Sturmian bounds for He₂H₈¹¹⁺ as an evenly spaced chain

Nuclei 1–10, of charges 1, 1, 1, 1, 2, 2, 1, 1, 1, 1, are fixed on the z axis at 0, 0.5, 1, 1.5, 2, 2.5, 3, 3.5, 4 and 4.5. An electron in ℝ³, at distances r₁, …, r₁₀ from them, has H = −½Δ − 1/r₁ − 1/r₂ − 1/r₃ − 1/r₄ − 2/r₅ − 2/r₆ − 1/r₇ − 1/r₈ − 1/r₉ − 1/r₁₀ in atomic units. We enclose its ground energy E.

Bounds are rounded outwards (lower ones down, upper ones up), and the ratios Mv/v up for E's lower bound and down for its upper one. Gaps and percentages of −E come from the printed bounds.

The point group D∞h makes the sites within {1,10}, {2,9}, {3,8}, {4,7} and {5,6} equivalent. The table gives the distances Rᵢⱼ, the potential of the other charges Zⱼ, and ⟨H⟩ (rounded up) in each nucleus's own 1s orbital. Distances, overlaps and matrices are shown rounded, but used unrounded.
site | to 1,10 | to 2,9 | to 3,8 | to 4,7 | to 5,6 | Σ Zⱼ/Rᵢⱼ | 1s energy
1 | 4.5 | 0.5, 4 | 1, 3.5 | 1.5, 3 | 2, 2.5 | 6.56 | −5.52
2 | 0.5, 4 | 3.5 | 0.5, 3 | 1, 2.5 | 1.5, 2 | 8.60 | −6.38
3 | 1, 3.5 | 0.5, 3 | 2.5 | 0.5, 2 | 1, 1.5 | 9.85 | −7.12
4 | 1.5, 3 | 1, 2.5 | 0.5, 2 | 1.5 | 0.5, 1 | 11.6 | −7.73
5 | 2, 2.5 | 1.5, 2 | 1, 1.5 | 0.5, 1 | 0.5 | 10.7 | −10.9
Site 5 gives E ≤ −10.9, and merging all 12 units of charge gives E ≥ −72.

In the inner product of −½Δ + k²/2, k/rᵢ = Σₙ Pᵢₙ/n, where Pᵢₙ projects on the n² Sturmians of shell n about site i (hydrogen orbitals, all with exponent k). So H ≥ −k²/2 exactly when K = Σ ZᵢPᵢₙ/n is at most k (Birman–Schwinger). Past shell N, replacing 1/n by 1/(N+1) raises K and gives a lower bound on E, while replacing it by 0 gives an upper bound. As Σₙ Pᵢₙ = 1, either leaves a finite matrix.

For N = 1, K ≤ 6 + ½Σ ZᵢPᵢ₁, and that sum's nonzero eigenvalues are those of Mᵢⱼ = S(Rᵢⱼ)Zⱼ, with the overlap S(R) = (1+kR)e^(−kR). For a positive v, the top one lies between the least and greatest (Mv)ᵢ/vᵢ (Collatz–Wielandt). At k = 7.2, S(0.5) = 0.126, S(1) = 0.0061 and the rest are under 0.0005. Here are M, with its columns summed over equivalent sites, and a v:
M | 1,10 | 2,9 | 3,8 | 4,7 | 5,6 | v | Mv/v
1 | 1.000 | 0.126 | 0.006 | <0.001 | <0.001 | 1 | 1.133
2 | 0.126 | 1.000 | 0.126 | 0.006 | <0.001 | 1 | 1.258
3 | 0.006 | 0.126 | 1.000 | 0.126 | 0.013 | 1 | 1.271
4 | <0.001 | 0.006 | 0.126 | 1.000 | 0.264 | 1 | 1.396
5 | <0.001 | <0.001 | 0.006 | 0.132 | 2.251 | 1 | 2.390
So K ≤ 6 + 2.390/2 ≤ 7.2, and E ≥ −25.92.
For the upper bound, K ≥ Σ ZᵢPᵢ₁. At k = 3.4, S(0.5) = 0.493, S(1) = 0.147, S(1.5) = 0.037, S(2) = 0.0087, S(2.5) = 0.0019 and the rest are under 0.0005. Here are M, with its columns summed over equivalent sites, and a v:
M | 1,10 | 2,9 | 3,8 | 4,7 | 5,6 | v | Mv/v
1 | 1.000 | 0.493 | 0.147 | 0.038 | 0.021 | 0 | –
2 | 0.493 | 1.000 | 0.494 | 0.149 | 0.092 | 1 | 4.623
3 | 0.147 | 0.494 | 1.002 | 0.502 | 0.368 | 3 | 3.809
4 | 0.038 | 0.149 | 0.502 | 1.037 | 1.280 | 7 | 3.468
5 | 0.011 | 0.046 | 0.184 | 0.640 | 2.986 | 12 | 3.409
So K reaches 3.409 ≥ 3.4, and E ≤ −5.78.

More shells, with k tuned, give these bounds in interval arithmetic. Only functions invariant under D∞h are needed, as the ground state is positive.
N | functions | tail 12/(N+1) | lower | upper | gap/(−E) | time
1 | 5 | 6 | −25.6 | −5.8 | 161% | 30 ms
2 | 15 | 4 | −17.0 | −7.9 | 74% | 40 ms
3 | 30 | 3 | −14.4 | −9.3 | 42% | 30 ms
4 | 50 | 12/5 | −13.3 | −10.2 | 25% | 30 ms
6 | 105 | 12/7 | −12.6 | −11.4 | 9.8% | 50 ms
8 | 180 | 4/3 | −12.37 | −12.01 | 2.9% | 80 ms
12 | 390 | 12/13 | −12.301 | −12.230 | 0.58% | 0.2 s
16 | 680 | 12/17 | −12.289 | −12.262 | 0.22% | 0.6 s
20 | 1050 | 4/7 | −12.285 | −12.271 | 0.11% | 1.8 s
From N = 12 to 20 the gap falls like N^−3.2. The upper bound passes site 5's −10.9 by N = 6. An uncertified Ritz calculation in 484 Gaussians gives −12.280.

A cut only misprices the weight beyond it. Here, uncertified, are the N = 20 trial state's weights ⟨Pᵢₙ⟩ in percent, the Gaussians' ⟨1/rᵢ⟩ = −∂E/∂Zᵢ, and the same derivative of the N = 2 lower bound.
site | n=1 | 2 | 3 | 4 | 5 | 6 | 7 | 8 | 9 | n>9 | ⟨1/rᵢ⟩ | at N=2
1 | <0.1 | 0.1 | 0.5 | 2.5 | 8.4 | 17.7 | 22.9 | 18.0 | 10.2 | 19.7 | 0.453 | 1.63
2 | 0.1 | 0.8 | 4.1 | 12.6 | 23.1 | 24.2 | 15.0 | 7.4 | 4.1 | 8.6 | 0.591 | 1.63
3 | 1.4 | 6.7 | 19.1 | 28.4 | 22.5 | 10.5 | 4.6 | 2.3 | 1.3 | 3.2 | 0.853 | 1.65
4 | 12.2 | 28.6 | 32.3 | 16.3 | 5.7 | 2.0 | 1.0 | 0.5 | 0.3 | 1.1 | 1.43 | 1.95
5 | 53.0 | 32.2 | 11.7 | 1.5 | 0.8 | 0.2 | 0.2 | 0.1 | 0.1 | 0.2 | 2.44 | 3.68
So ⟨−½Δ⟩ ≈ −12.28 + 2×0.453 + 2×0.591 + 2×0.853 + 2×1.43 + 4×2.44 ≈ 4.1. Cutting only some sites from 16 shells to 2 drops the lower bound from −12.29 to −13.71 for {1,10} (12% of −E), −13.43 for {2,9} (9.3%), −12.99 for {3,8} (5.7%), −12.52 for {4,7} (1.9%) and −12.36 for {5,6} (0.57%).

Taking one nucleus away, with the others fixed, releases its repulsion less the rise in E:
removed | N | new E | repulsion lost | net energy released
1 | 15 | [−11.838, −11.813] | [6.557, 6.558] | [6.085, 6.125]
2 | 15 | [−11.708, −11.678] | [8.602, 8.603] | [7.995, 8.040]
3 | 15 | [−11.474, −11.441] | [9.852, 9.853] | [9.008, 9.056]
4 | 15 | [−11.002, −10.969] | [11.566, 11.567] | [10.250, 10.298]
5 | 15 | [−8.584, −8.561] | [21.466, 21.467] | [17.742, 17.780]
Losing nucleus 5 provably releases most among these.